Solvable potentials from below for a quadratic-plus-quartic potential in five dimensions

(a) A particle in five dimensions has H = −∇² + V with V = r⁴/2 + 4r² (ħ²/2m = 1). E₀ < E₁ < … are its levels among radial states. Bound the first levels from below, each by its own solvable potential, and enclose the spacing E₁ − E₀.
(b) As in (a), with V = r⁴ + 4r².
(c) As in (a), with V = 4r⁴ + 4r².

Bounds are rounded outwards (lower ones down, upper ones up). Percentages and bounds on E₁ − E₀ come from the rounded numbers as printed.

(a) Here ∇²ψ = ψ″ + 4ψ′/r, with weight r⁴.

By the min–max principle, V ≥ V₀ + C everywhere puts each level at least C above the matching level of V₀. The best V₀ can differ for each n.

Level n = 0. The harmonic potential V₀ = 81r²/16 has levels eₙ = (9/4)(4n + 5). Since
  V − V₀ + 289/512 = r⁴/2 − 17r²/16 + 289/512 = (1/2)(r² − 17/16)² ≥ 0
min–max gives E₀ ≥ 45/4 − 289/512 = 5471/512.

Level n = 1. The harmonic potential V₀ = 25r²/4 has levels eₙ = (5/2)(4n + 5). Since
  V − V₀ + 81/32 = r⁴/2 − 9r²/4 + 81/32 = (1/2)(r² − 9/4)² ≥ 0
min–max gives E₁ ≥ 45/2 − 81/32 = 639/32.

Level n = 2. With the same comparison to V₀ = 25r²/4, min–max gives E₂ ≥ 65/2 − 81/32 = 959/32.

Upper bounds. The eigenvalues of H on any two-dimensional subspace, its Ritz values, lie above E₀ and E₁ in turn. Take φ = e^(−5r²/4) and the orthogonal χ = (r² − 1)φ. Matrix elements are taken as (g, Hh) = ∫(g′h′ + Vgh). Averaging over the normalized φ², ⟨rⁿ⁺²⟩/⟨rⁿ⟩ = (n + 5)/5, so ⟨r²⟩ = 1, ⟨r⁴⟩ = 7/5, ⟨r⁶⟩ = 63/25 and ⟨r⁸⟩ = 693/125. Then
  (φ, Hφ) = ⟨r⁴/2 + 41r²/4⟩ = 7/10 + 41/4 = 219/20
  (φ, Hχ) = ⟨r⁶/2 + 39r⁴/4 − 61r²/4⟩ = 63/50 + 273/20 − 61/4 = −17/50
  (χ, Hχ) = ⟨r⁸/2 + 37r⁶/4 − 30r⁴ + 97r²/4⟩ = 693/250 + 2331/100 − 42 + 97/4 = 2083/250
  ‖χ‖² = ⟨r⁴ − 2r² + 1⟩ = 7/5 − 2 + 1 = 2/5
The Ritz values solve (E − 219/20)(E − 2083/100) = 289/1000, so E₀ ≤ 1589/100 − √((247/50)² + 289/1000) < 10.93 and E₁ ≤ 1589/100 + √((247/50)² + 289/1000) < 20.86.

So 10.68 ≤ E₀ ≤ 10.93 and 19.96 ≤ E₁ ≤ 20.86, which gives 9.03 ≤ E₁ − E₀ ≤ 10.18. Numerically (not certified) the levels are 10.916, 20.831 and 31.519, so the lower bounds 10.68, 19.96 and 29.96 miss by 2.4%, 8.8% and 16% of the first spacing.

(b) Level n = 0. The harmonic potential V₀ = 25r²/4 has levels eₙ = (5/2)(4n + 5). Since
  V − V₀ + 81/64 = r⁴ − 9r²/4 + 81/64 = (r² − 9/8)² ≥ 0
min–max gives E₀ ≥ 25/2 − 81/64 = 719/64.

Level n = 1. The harmonic potential V₀ = 64r²/9 has levels eₙ = (8/3)(4n + 5). Since
  V − V₀ + 196/81 = r⁴ − 28r²/9 + 196/81 = (r² − 14/9)² ≥ 0
min–max gives E₁ ≥ 24 − 196/81 = 1748/81.

Level n = 2. The harmonic potential V₀ = 9r² has levels eₙ = 3(4n + 5). Since
  V − V₀ + 25/4 = r⁴ − 5r² + 25/4 = (r² − 5/2)² ≥ 0
min–max gives E₂ ≥ 39 − 25/4 = 131/4.

Upper bounds. Take φ = r^(1/4) e^(−3r²/2) and the orthogonal χ = (r² − 11/12)φ. Averaging over the normalized φ², ⟨rⁿ⁺²⟩/⟨rⁿ⟩ = (2n + 11)/12, so ⟨1/r²⟩ = 12/7, ⟨r²⟩ = 11/12, ⟨r⁴⟩ = 55/48, ⟨r⁶⟩ = 1045/576 and ⟨r⁸⟩ = 24035/6912. Then
  (φ, Hφ) = ⟨r⁴ + 13r² − 3/2 + 1/(16r²)⟩ = 55/48 + 143/12 − 3/2 + 3/28 = 1307/112
  (φ, Hχ) = ⟨r⁶ + 145r⁴/12 − 233r²/12 + 31/16 − 11/(192r²)⟩ = 1045/576 + 7975/576 − 2563/144 + 31/16 − 11/112 = −151/504
  (χ, Hχ) = ⟨r⁸ + 67r⁶/6 − 5255r⁴/144 + 2141r²/72 − 55/24 + 121/(2304r²)⟩ = 24035/6912 + 70015/3456 − 289025/6912 + 23551/864 − 55/24 + 121/1344 = 84403/12096
  ‖χ‖² = ⟨r⁴ − 11r²/6 + 121/144⟩ = 55/48 − 121/72 + 121/144 = 11/36
The Ritz values solve (E − 1307/112)(E − 7673/336) = 22801/77616, so E₀ ≤ 5797/336 − √((67/12)² + 22801/77616) < 11.65 and E₁ ≤ 5797/336 + √((67/12)² + 22801/77616) < 22.87.

So 11.23 ≤ E₀ ≤ 11.65 and 21.58 ≤ E₁ ≤ 22.87, which gives 9.93 ≤ E₁ − E₀ ≤ 11.64. Numerically (not certified) the levels are 11.624, 22.816 and 35.131, so the lower bounds 11.23, 21.58 and 32.75 miss by 3.5%, 11% and 21% of the first spacing.

(c) Level n = 0. The harmonic potential V₀ = 100r²/9 has levels eₙ = (10/3)(4n + 5). Since
  V − V₀ + 19/6 = 4r⁴ − 64r²/9 + 19/6 = 4(r² − 8/9)² + 1/162 ≥ 0
min–max gives E₀ ≥ 50/3 − 19/6 = 27/2.

Level n = 1. The harmonic potential V₀ = 49r²/4 has levels eₙ = (7/2)(4n + 5). Since
  V − V₀ + 13/3 = 4r⁴ − 33r²/4 + 13/3 = 4(r² − 33/32)² + 61/768 ≥ 0
min–max gives E₁ ≥ 63/2 − 13/3 = 163/6.

Level n = 2. The harmonic potential V₀ = 16r² has levels eₙ = 4(4n + 5). Since
  V − V₀ + 9 = 4r⁴ − 12r² + 9 = 4(r² − 3/2)² ≥ 0
min–max gives E₂ ≥ 52 − 9 = 43.

Upper bounds. Take φ = r^(1/4) e^(−2r²) and the orthogonal χ = (r² − 11/16)φ. Averaging over the normalized φ², ⟨rⁿ⁺²⟩/⟨rⁿ⟩ = (2n + 11)/16, so ⟨1/r²⟩ = 16/7, ⟨r²⟩ = 11/16, ⟨r⁴⟩ = 165/256, ⟨r⁶⟩ = 3135/4096 and ⟨r⁸⟩ = 72105/65536. Then
  (φ, Hφ) = ⟨4r⁴ + 20r² − 2 + 1/(16r²)⟩ = 165/64 + 55/4 − 2 + 1/7 = 6483/448
  (φ, Hχ) = ⟨4r⁶ + 69r⁴/4 − 95r²/4 + 31/16 − 11/(256r²)⟩ = 3135/1024 + 11385/1024 − 1045/64 + 31/16 − 11/112 = −277/896
  (χ, Hχ) = ⟨4r⁸ + 29r⁶/2 − 2791r⁴/64 + 1809r²/64 − 55/32 + 121/(4096r²)⟩ = 72105/16384 + 90915/8192 − 460515/16384 + 19899/1024 − 55/32 + 121/1792 = 148313/28672
  ‖χ‖² = ⟨r⁴ − 11r²/8 + 121/256⟩ = 165/256 − 121/128 + 121/256 = 11/64
The Ritz values solve (E − 6483/448)(E − 13483/448) = 76729/137984, so E₀ ≤ 9983/448 − √((125/16)² + 76729/137984) < 14.44 and E₁ ≤ 9983/448 + √((125/16)² + 76729/137984) < 30.14.

So 13.50 ≤ E₀ ≤ 14.44 and 27.16 ≤ E₁ ≤ 30.14, which gives 12.72 ≤ E₁ − E₀ ≤ 16.64. Numerically (not certified) the levels are 14.407, 29.988 and 47.624, so the lower bounds 13.50, 27.16 and 43.00 miss by 5.8%, 18% and 30% of the first spacing.